The low levels of He₂H₂⁵⁺ as a piece of the diamond lattice

Nuclei 1–4, of charges 1, 2, 2, 1, are fixed at (0,0,1), (1,1,0), (2,2,1) and (3,3,0), in units of 2/√3. An electron in ℝ³, at distances r₁, …, r₄ from them, has H = −½Δ − 1/r₁ − 2/r₂ − 2/r₃ − 1/r₄ in atomic units. Which levels lie below −1.53125, and in what order?

Bounds are rounded outwards (lower ones down, upper ones up). Gaps come from the printed bounds.

The point group C₂h makes the sites within {1,4} and {2,3} equivalent. Its 4 symmetry sectors are named here by a function that belongs to each, about the centroid, (s) being the invariant one. The second level of (s) is called 2(s). One s orbital on each of the 4 sites spans 2×(s) and 2×(z), and the 12 p orbitals span 4×(s), 4×(z), 2×(x−y) and 2×(x²−y²).

The table gives the distances Rᵢⱼ and, from their unrounded values, the potential of the other charges Zⱼ and ⟨H⟩ (rounded up) in each nucleus's own 1s orbital.
site | to 1 | to 2 | to 3 | to 4 | Σ Zⱼ/Rᵢⱼ | 1s energy
1 | 0 | 2 | 3.27 | 5.03 | 1.81 | −2.25
2 | 2 | 0 | 2 | 3.27 | 1.81 | −3.80

By Birman–Schwinger, the levels below −(1.75)²/2 are as many as the eigenvalues above 1.75 of Σ ZᵢPᵢₙ/n, where Zᵢ is site i's charge and Pᵢₙ projects on its shell n of Sturmians (hydrogen orbitals with exponent 1.75) in the inner product of −½Δ + 1.53125. Past shell N, replacing 1/n by 0 can only lower that count, and by 1/(N+1) only raise it. The larger count is finite once 6/(N+1) < 1.75, from N = 3 on. Interval arithmetic gives these numbers of levels in each sector, and of states in all:
N | (s) | (z) | (x−y) | (x²−y²) | states | time
2 | ≥1 | ≥1 | ≥0 | ≥0 | ≥2 | 6 ms
3 | 1–7 | 2–7 | 1–2 | 0–2 | 4–18 | 10 ms
4 | 2–5 | 2–4 | 1 | 0–1 | 5–11 | 20 ms
6 | 4 | 3 | 1 | 1 | 9 | 30 ms
So exactly 9 states, not counting spin, lie below −1.53125.

Moving the exponent from 1.75 until a count changes encloses each level E.
level | N=4 (90 ms) | N=8 (0.4 s) | N=13 (3.6 s) | functions | last gap/(−E)
1(s) | [−4.31, −3.53] | [−4.04, −3.91] | [−4.005, −3.971] | 910 | 0.9%
2(s) | [−2.45, −1.74] | [−2.223, −2.156] | [−2.206, −2.191] | 910 | 0.7%
3(s) | [−2.20, −1.42] | [−1.943, −1.852] | [−1.917, −1.895] | 910 | 1%
4(s) | [−1.84, −1.38] | [−1.702, −1.663] | [−1.6908, −1.6822] | 910 | 0.5%
1(z) | [−4.05, −2.93] | [−3.67, −3.49] | [−3.617, −3.567] | 910 | 1%
2(z) | [−2.52, −2.02] | [−2.371, −2.329] | [−2.3604, −2.3519] | 910 | 0.4%
3(z) | [−2.02, −1.30] | [−1.823, −1.734] | [−1.801, −1.781] | 910 | 1%
1(x−y) | [−2.18, −1.88] | [−2.124, −2.111] | [−2.1209, −2.1192] | 728 | 0.08%
1(x²−y²) | [−1.75, −1.25] | [−1.635, −1.612] | [−1.6308, −1.6282] | 728 | 0.2%
Of 27 pairs of levels in different sectors, these columns order 13, 27 and 27. N = 13 proves 1(s) < 1(z) < 2(z) < 2(s) < 1(x−y) < 3(s) < 3(z) < 4(s) < 1(x²−y²).

The first excitation, to 1(z), costs between 0.354 and 0.438.

With all lengths times 0.5, N = 13 gives 1(s) in [−6.027, −6.016], 1(z) in [−4.348, −4.332], 2(z) in [−3.2506, −3.2459], 2(s) in [−2.7759, −2.7670], 1(x−y) in [−2.94002, −2.93938], 3(s) in [−2.1422, −2.1377], 3(z) in [−1.971, −1.957], 4(s) in [−2.0191, −2.0166] and 1(x²−y²) in [−1.91409, −1.91332]. So on the way 2(s) crosses 1(x−y) and 3(z) crosses 4(s).